Can one electron bind six equal nuclei as a regular hexagon? Bounding the critical charge with a few certificates

An electron moves around these fixed nuclei, whose positions in bohr are R times these (x, y, z):
  1: charge 1 at (1, 0, 0)
  2: charge 1 at (0.5, 0.87, 0)
  3: charge 1 at (−0.5, 0.87, 0)
  4: charge 1 at (−1, 0, 0)
  5: charge 1 at (−0.5, −0.87, 0)
  6: charge 1 at (0.5, −0.87, 0)
E(R) is the ground-state energy. In atomic units, without the constant repulsion between the nuclei, H = −∇²/2 + V, where V is the sum over the nuclei of −(charge)/(distance from the nucleus). Write Δ for ∇².

The nuclei repel with an energy C/R, where C, the sum of their inverse distances at R = 1, is just over 10.939. If every nucleus has charge Z ≤ 2 instead, and all distances are divided by Z, the total energy is Z²(E(R) + ZC/R). An atom and bare nuclei far apart have −Z²/2. So the shape is bound only if
  ZC < −R(E(R) + 1/2).
Variational calculations with many Gaussians find the right side largest near R = 2, where E ≈ −2.6484 makes it 4.297 (computed). So the condition can be met up to about Z = 0.393. The task is to prove, without a basis set, that the right side is at most K = 4.4 for every R up to 10.

A few values of R are enough. With lengths in units of R, R²H is the kinetic energy plus R times a fixed potential, so R²E(R) is a minimum of linear functions of R. It is therefore concave, and lies above its chords. It is 0 at R = 0. The claim is that it lies above the parabola −R²/2 − KR. If a proved bound E ≥ e puts it above by a margin
  m = R²(1/2 + e) + KR,
call √(2m) that point's radius. The chord between two points R₁ < R₂ stays above the parabola if R₂ − R₁ is at most the sum of their radii, since the tangent from each point touches the parabola one radius away. So it is enough to cover the range from 0 to 10 with intervals of these radii, the last of them centred at 10 or beyond.

The local energy of φ = exp(−S) is
  W = Hφ/φ = V + ΔS/2 − |∇S|²/2.
For any state ψ, integration by parts gives ⟨ψ|H − W|ψ⟩ = ∫|∇ψ − ψ∇φ/φ|²/2 ≥ 0, so E ≥ inf W (Barta's inequality). Here S must be finite inside the region. It may have cusps, but no kink across a surface, which would add a delta function to W. “Proved” means that W ≥ the bound was verified for all configurations by interval arithmetic on boxes, with 1/r as a coordinate far away, and with each pole bounded through its coefficient. Proved bounds on E, and their radii, are rounded down.

Terms that are alike share a coefficient, and are written as sums:
  Σ is over all the nuclei
  Σ_K is over the pairs (1, 2), (1, 6), (2, 3), (3, 4), (4, 5) and (5, 6), 1.0R apart
  Σ_L is over the pairs (1, 4), (2, 5) and (3, 6), 2.0R apart
Inside a sum, a is the electron's distance from the first nucleus and b from the second. So |∇a| = 1 and Δa = 2/a, and c = ∇a·∇b is the cosine of the angle between the directions to the two nuclei. Also r² = x² + y² + z².

Each new term in S comes from a scan of simple ones, with constants sized from the charges and the variational calculation at that R. Every candidate in turn is added, with all the coefficients roughly optimized, and one is picked by how much of the gap to the computed E it closes, with a penalty for its length. The other candidates shown are sampled afterwards, favouring those that gain, but leaving out any that beat it or nearly tie.

Round 1. Try R = 0.6. There E ≈ −6.52 (computed), which would allow a radius of 0.97. With only the term Σ(a), S loses too much of the margin. Try about 14 candidates for another term, including these:
  term | best bound | radius
  ln(Σ(exp(−1.2a))) | −6.69 | 0.91
  ln(Σ(1/(3 + a)⁴)) | −6.86 | 0.84
Keep ln(Σ(exp(−1.2a))).
With S = 0.04 Σ(a) − 2.4 ln(Σ(exp(−1.2a))), E ≥ −6.73 is proved.
So m = 0.6²(1/2 − 6.73) + 4.4×0.6 ≈ 0.397, and the radius is at least 0.89, which reaches from 0 to 1.49. The intervals now reach R = 1.49.

Round 2. Step beyond the intervals by about the last radius, and try R = 2.3. There E ≈ −2.364 (computed), which would allow a radius of 0.72. The terms so far give at best −2.487 (computed), which loses too much of the margin. Try about 60 candidates for another term, including these:
  term | best bound | radius
  Σ_K(ab/(0.5 + a + b)) | −2.486 | none
  Σ_K(ln(2 + (a − b)²)) | −2.431 | none
  Σ_L(ab/(a + b)) | −2.480 | none
Keep Σ_K(ln(2 + (a − b)²)). That is still too low, so try about 70 candidates for another term, including these:
  term | best bound | radius
  Σ_K((a − b)⁴) | −2.418 | none
  Σ(√(5 + a²)) | −2.431 | none
  Σ_K(ln(2 + ab)) | −2.426 | none
  ln(Σ(1/(10 + a²))) | −2.406 | 0.27
Keep ln(Σ(1/(10 + a²))). That is still too low, so try about 60 candidates for another term, including these:
  term | best bound | radius
  Σ_L((a − b)⁴) | −2.390 | 0.49
  Σ_K(1/(a + b)) | −2.397 | 0.41
  Σ_L((a − b)²) | −2.402 | 0.34
  Σ_L((a − b)²/(a + b)²) | −2.400 | 0.37
Keep Σ_L((a − b)⁴).
With S = 0.047 Σ(a) − 0.92 ln(Σ(exp(−1.2a))) + 0.06 Σ_K(ln(2 + (a − b)²)) − 1.2 ln(Σ(1/(10 + a²))) − 0.0002 Σ_L((a − b)⁴), E ≥ −2.392 is proved.
So m = 2.3²(1/2 − 2.392) + 4.4×2.3 ≈ 0.111, and the radius is at least 0.47, which reaches from 1.83 to 2.77. That leaves a hole between 1.49 and 1.83.

Round 3. Try R = 1.7, inside the hole. There E ≈ −3.018 (computed), which would allow a radius of 0.64.
With S = 0.019 Σ(a) − 1.11 ln(Σ(exp(−1.2a))) + 0.05 Σ_K(ln(2 + (a − b)²)) − 2 ln(Σ(1/(10 + a²))) − 0.0004 Σ_L((a − b)⁴), E ≥ −3.041 is proved.
So m = 1.7²(1/2 − 3.041) + 4.4×1.7 ≈ 0.137, and the radius is at least 0.52, which reaches from 1.18 to 2.22. The intervals now reach R = 2.77.

Round 4. Step beyond the intervals by about the last radius, and try R = 3.2. There E ≈ −1.808 (computed), which would allow a radius of 1.2. The terms so far give at best −1.848 (computed), which loses too much of the margin. Try about 50 candidates for another term, including these:
  term | best bound | radius
  ln(1 + r²) | −1.844 | 0.80
  ln(10 + r²) | −1.830 | 0.96
  ln(Σ(1/(1 + a²))) | −1.840 | 0.85
  Σ_L(1/(a + b)) | −1.841 | 0.83
Keep ln(10 + r²).
With S = 0.131 Σ(a) − 0.62 ln(Σ(exp(−1.2a))) + 0.05 Σ_K(ln(2 + (a − b)²)) − 0.6 ln(Σ(1/(10 + a²))) − 0.0002 Σ_L((a − b)⁴) − 0.5 ln(10 + r²), E ≥ −1.832 is proved.
So m = 3.2²(1/2 − 1.832) + 4.4×3.2 ≈ 0.440, and the radius is at least 0.93, which reaches from 2.27 to 4.13. The intervals now reach R = 4.13.

Round 5. Step beyond the intervals by about the last radius, and try R = 5. There E ≈ −1.282 (computed), which would allow a radius of 2.2.
With S = 0.086 Σ(a) − 0.66 ln(Σ(exp(−1.2a))) + 0.09 Σ_K(ln(2 + (a − b)²)) − 0.3 ln(Σ(1/(10 + a²))) − 0.00005 Σ_L((a − b)⁴) − 0.4 ln(10 + r²), E ≥ −1.317 is proved.
So m = 5²(1/2 − 1.317) + 4.4×5 ≈ 1.58, and the radius is at least 1.77, which reaches from 3.23 to 6.77. The intervals now reach R = 6.77.

Round 6. Step beyond the intervals by about the last radius, and try R = 8.3. There E ≈ −0.944 (computed), which would allow a radius of 3.4.
With S = 0.004 Σ(a) − 0.88 ln(Σ(exp(−1.2a))) + 0.24 Σ_K(ln(2 + (a − b)²)) − 0.2 ln(Σ(1/(10 + a²))) − 0.000003 Σ_L((a − b)⁴) − 0.4 ln(10 + r²), E ≥ −0.965 is proved.
So m = 8.3²(1/2 − 0.965) + 4.4×8.3 ≈ 4.49, and the radius is at least 2.99, which reaches from 5.31 to 11.29. The intervals now reach R = 11.29.

Round 7. The end of the range needs a certificate of its own, so try R = 10. There E ≈ −0.866 (computed), which would allow a radius of 3.8.
With S = −0.0008 Σ(a) − 0.873 ln(Σ(exp(−1.2a))) + 0.2 Σ_K(ln(2 + (a − b)²)) − 0.1 ln(Σ(1/(10 + a²))) − 0.000001 Σ_L((a − b)⁴) − 0.3 ln(10 + r²), E ≥ −0.879 is proved.
So m = 10²(1/2 − 0.879) + 4.4×10 ≈ 6.10, and the radius is at least 3.49, which reaches from 6.51 to 13.49. The intervals now reach R = 13.49.

These 7 certificates prove E(R) ≥ −1/2 − 4.4/R for all R ≤ 10. So at none of those sizes can one electron bind this shape if 0.403 ≤ Z ≤ 2, where the lower end is just over K/C. In particular, H₆⁵⁺ is not bound in this shape at any of these sizes.